³²S in the d5/2–s1/2–d3/2 shell model with pairing and quadrupole forces, spin 2

³²S is modelled as eight protons and eight neutrons outside an inert ¹⁶O core, in the finite basis of the orbits 0d5/2, 1s1/2 and 0d3/2 at ε = 0, 0.9 and 5.1 MeV. They interact only through isovector pairing of time-reversed states, with G = 0.8 MeV (so that a J = 0 pair in one orbit gains (j + ½)G), and the force −0.4 MeV·(r₁r₂/b²)² P₂(cos θ₁₂) between distinct nucleons, for oscillator orbitals of length b. Bound E, the lowest of the 4,518 levels with spin I = 2.

Bounds are rounded outwards (lower ones down, upper ones up). Gaps come from the printed numbers, and each set of other percentages is rounded to sum to 100%, counting any unlisted rest.

Diagonal elements of the interaction V, in MeV:
d5/2–d5/2, J = 0…5: −3.52, −0.74, −0.11, 0.46, 0.56, −0.40
d5/2–s1/2, J = 2, 3: 0.16, −0.80 (T = 0) and −0.16, 0.80 (T = 1)
d5/2–d3/2, J = 1…4: −0.87, 0.30, 0.43, −0.40 (T = 0) and −0.70, −0.08, 0.80, −0.16 (T = 1)
s1/2–s1/2, J = 0, 1: −0.80, 0
s1/2–d3/2, J = 1, 2: −0.80, −0.16 (T = 0) and 0.80, 0.16 (T = 1)
d3/2–d3/2, J = 0…3: −2.58, −0.20, 0.59, −0.20
Between J = 0 pairs in d5/2, s1/2, d3/2, V ≈ [−3.52, −2.77, −2.30; −2.77, −0.80, −2.26; −2.30, −2.26, −2.58].

Average over all determinants of protons (d5/2)⁶ (s1/2)², neutrons (d5/2)⁶ (s1/2)². Pair counts times means of the unrounded V, isospin 0 then 1, are 21·(−0.160) + 45·0.064 for d5/2–d5/2, 12·(−0.400) + 36·0.400 for d5/2–s1/2 and 3·0 + 3·(−0.800) for s1/2–s1/2. With Σε = 3.6, this centroid, taken without regard to spin, is 10.32.

H is the sum over 120 pairs of V + (ε₁ + ε₂)/15, whose lowest eigenvalues, with their (J, T), are at least −7.130 (0, 1), −2.412 (1, 0), −1.764 (3, 0), −1.647 (2, 1), −1.564 (2, 0) and −1.441 (1, 0). So E ≥ 120·(−7.130) ≥ −855.60. By Yang's bound one pair state holds at most 16·10/(2·24) = 10/3 pairs, so filling the multiplets gives E ≥ 10·(−7.130) + 10·(−2.412) + (70/3)·(−1.764) + 50·(−1.647) + (50/3)·(−1.564) + 10·(−1.441) ≥ −259.41.

Minimizing ⟨H⟩ over two-body density matrices that obey necessary conditions gives a lower bound. Coupled to good angular momentum, the matrix has 63 entries, with ⟨I²⟩ = 6 (which fixes the spin only on average). D, Q and G require ⟨O†O⟩ ≥ 0 for O = aa, a†a† and a†a, and T1 and T2 require ⟨O†O + OO†⟩ ≥ 0 for a†a†a† and a†a†a, in blocks labelled by the rank and isospin of O. Where a row's optimum clearly violates a block not yet imposed, one is named.
conditions | blocks, largest size | E ≥ | gap | violated eigenvalue | time
D | 10, 5 | −538.75 | 7068% | G(1, 0): −15 | 30 ms
DQ | 20, 5 | −101.16 | 1355% | G(1, 0): −3.0 | 50 ms
DG | 22, 8 | −23.00 | 335% | Q(1, 0): −0.24 | 70 ms
DQG | 32, 8 | −9.75 | 162% | T2(1/2, 1/2): −0.18 | 70 ms
+T1 | 45, 22 | −9.02 | 152% | T2(3/2, 1/2): −0.11 | 0.1 s
+T2 | 60, 66 | −2.58 | 68% | – | 1 s
From above, diagonalization (24,246 states, 4 s) gives 2.66. So −2.58 ≤ E ≤ 2.66 MeV, with the lower bound from the +T2 row, whose own certificate isn't printed. Gaps to that upper bound are shares of 7.66 MeV, the trial state's gain below the centroid.

In the trial state, the DQG certificate's squares make up its gap of 12.41 MeV (G 64%, Q 36%). Of its 12 G blocks, these matter most. Listed, from unrounded values, are the lowest eigenvalue at the DQ optimum, the MeV lost if the block is dropped, its squares' value in the trial state, and the main transitions in its leading square.
block | eigenvalue | loss | value | transitions
(0, 1) | −0.91 | 9.5 | 0.05 | 43% d5/2→d5/2, 33% d3/2→d3/2, 24% s1/2→s1/2
(1, 0) | −3.00 | 8.1 | 1.70 | 53% d3/2→d5/2, 16% d3/2→d3/2, 16% d5/2→d3/2
(1, 1) | −0.94 | 2.9 | 1.57 | 51% d3/2→d5/2, 22% d5/2→d5/2, 16% s1/2→s1/2
(2, 0) | −2.32 | 2.3 | 1.97 | 32% d3/2→d5/2, 17% d3/2→s1/2, 15% s1/2→d3/2
(3, 0) | −1.81 | 1.9 | 1.44 | 63% d3/2→d3/2, 21% s1/2→d5/2, 11% d5/2→s1/2
(5, 0) | −0.36 | 0.40 | 0.54 | 100% d5/2→d5/2
(4, 0) | −0.88 | 0.23 | 0.42 | 78% d3/2→d5/2, 22% d5/2→d3/2
(2, 1) | −0.51 | 0.029 | 0.15 | 35% d3/2→d5/2, 30% d3/2→s1/2, 29% s1/2→d5/2

The orbits' occupations (uncertified), and the number of pairs in the fullest J = 0 isotriplet:
optimum | d5/2 | s1/2 | d3/2 | pairs
DQ | 8.42 | 2.00 | 5.58 | 20.20
DQG | 9.33 | 2.39 | 4.28 | 4.44
+T1 | 9.20 | 2.66 | 4.14 | 4.50
+T2 | 9.83 | 2.78 | 3.39 | 3.75
diagonalization | 9.85 | 2.43 | 3.71 | 3.14

With ⟨H⟩ ≤ 2.66 added, the last rung proves that the lowest state has, on average, 7.62 to 11.66 nucleons in d5/2, 0.67 to 3.93 in s1/2 and 1.08 to 5.72 in d3/2. So d5/2 holds at least 0.34 fewer than the 12 of simple filling.